Extended Bose–Hubbard model on the body-centred cubic lattice at filling 1

Each site of the infinite body-centred cubic lattice holds any number of bosons, n = b†b. A site has 8 neighbours.
H = −Σ_⟨ij⟩ K_ij + (2/3) Σ_⟨ij⟩ n_i n_j + Σ u_i, with K_ij = b_i†b_j + h.c. and u = 5n(n − 1).
Bound e, the lowest energy per site at mean density ⟨n⟩ = 1.

Bounds and percentage ranges are rounded outwards (lower ends down, upper ends up). Gaps and other percentages come from the printed numbers.

Anderson's bound writes H as a sum of overlapping cluster Hamiltonians h, each at least its lowest level. Single bonds need no chemical potential here. Each h conserves N = Σ n, so small N can be diagonalized (levels at or near the minimum are rounded down, to certified floors). For the tail of large N, h is bounded by a sum of one-site floors, since ±K_ij ≤ n_i + n_j, and n_i n_j ≥ 0.
A bond has h = −K₁₂ + (2/3)n₁n₂ + (1/8)(u₁ + u₂). On |1, 1⟩, |2, 0⟩ (symmetrized) it is [2/3, −2; −2, 5/4]. For N = 0…4 the lowest levels are 0, −1, −1.0629, −0.18, 1.652. For whole n the floor is 0.625n² − 1.625n ≥ n − 2.75 on each end, so h ≥ N − 5.5, which is at least −0.5 from N = 5 on. So e ≥ 4 × (−1.0629) ≥ −4.252.

For the star of bonds around a site, let h be 0.58u − 2.68n at the centre, plus the mean of 0.42u − 1.6n − 4K + (8/3)n n_centre over its 8 neighbours. For N = 0…12 the lowest levels are 0, −3.321, −4.371, −5.086, −5.607, −5.989, −6.258, −6.43, −6.5131, −6.5136, −6.434, −6.276, −6.042, and none is below −5.733 from there to N = 32. For whole n the floor is 2.9n² − 9.58n ≥ n − 9.56 on the centre and 0.2625n² − 0.9625n ≥ n − 3.65 on each of 8 tips, so h ≥ N − 38.76, which is at least −5.76 from N = 33 on. The stars add up to H with u replaced by u − 4.28n, so e ≥ 4.28 − 6.5136 ≥ −2.234.

Trial states bound e from above. The best Gutzwiller product of one-site states that was found has probabilities P(0), P(1), … ≈ 0.245, 0.535, 0.197, 0.022, 0.001, <0.001, … with |⟨b⟩| = 0.95. From its unrounded amplitudes, on-site energy 2.6965, neighbours' interaction 2.6667 and hopping −7.1471 give e ≤ −1.783. Products of clusters of 2 sites, holding 1/8 of the bonds, give −1.802. Those of 4 sites, holding 1/4 of the bonds, give −1.820.

In the table, a cluster's bonds first have equal weights within a class, each with its share of its ends. Then each u, n, K_ij and n_i n_j gets its own weight. The chemical potential is optimized for every entry. Sectors up to the listed N are certified one by one, on symmetric states, which hold the lowest level by Perron–Frobenius. Gaps from the reweighted bounds to −1.820 are relative to T = 7.15, the size of the hopping energy in the cluster product.
clusters | sites | N ≤ | states in the largest sector | e ≥ (equal) | e ≥ (reweighted) | gap | seconds
bonds | 2 | 24 | 13 | −4.252 | −4.252 | 34% | 0.05
4-rings | 4, 4 | 10 | 47 | −2.992 | −2.992 | 16% | 0.2
stars | 9 | 34 | 29647 | −2.246 | −2.234 | 5.8% | 17

Once averaged over the lattice's symmetries, a state has the same ⟨n⟩, ⟨u⟩ and ⟨K⟩ throughout each class, and reweighting exploits that. The optimum of the equally weighted stars has these uncertified averages:
part | averages | its best share of the class's u or K
α: 1 site of degree 8 | ⟨n⟩ = 1.00, ⟨u⟩ = 2.75 | 0.58
β: 8 sites of degree 1 | ⟨n⟩ = 1.00, ⟨u⟩ = 2.43 | 0.42
8 bonds α–β | ⟨K⟩ = 1.83 | 1.00
After reweighting, ⟨u⟩ = 2.60 on sites and ⟨K⟩ = 1.83 on bonds. Leaving the weights of n or of u unoptimized gives −2.238 or −2.246. With all weights free, also making equivalent sites agree on every P(n) up to n = 4 adds nothing visible. At the reweighted optimum (−2.234) the 9-site cluster has N = 9, and P(n) ≈ 0.238, 0.545, 0.197, 0.019, 0.001, <0.001, … on a site of degree 8, against 0.244, 0.536, 0.197, 0.022, 0.001, <0.001, … in the cluster product. Thus −2.234 ≤ e ≤ −1.820, and the Gutzwiller bound is too high by 0.51% to 6.4% of T.

With the hopping scaled by s, using reweighted 4-rings:
s | e ≥ | Gutzwiller e ≤ | its largest |⟨b⟩|
1/4 | 2.092 | 2.634 | 0.47
1/2 | 0.622 | 1.540 | 0.85
3/4 | −1.138 | −0.043 | 0.92
5/4 | −4.890 | −3.601 | 0.96
3/2 | −6.814 | −5.464 | 0.97
2 | −10.708 | −9.270 | 0.98
As e is concave in s, the true hopping energy at s = 1 is at least (−10.708 + 1.82)/1 = −8.888 and at most (−1.82 − 2.092)/0.75 = −5.216.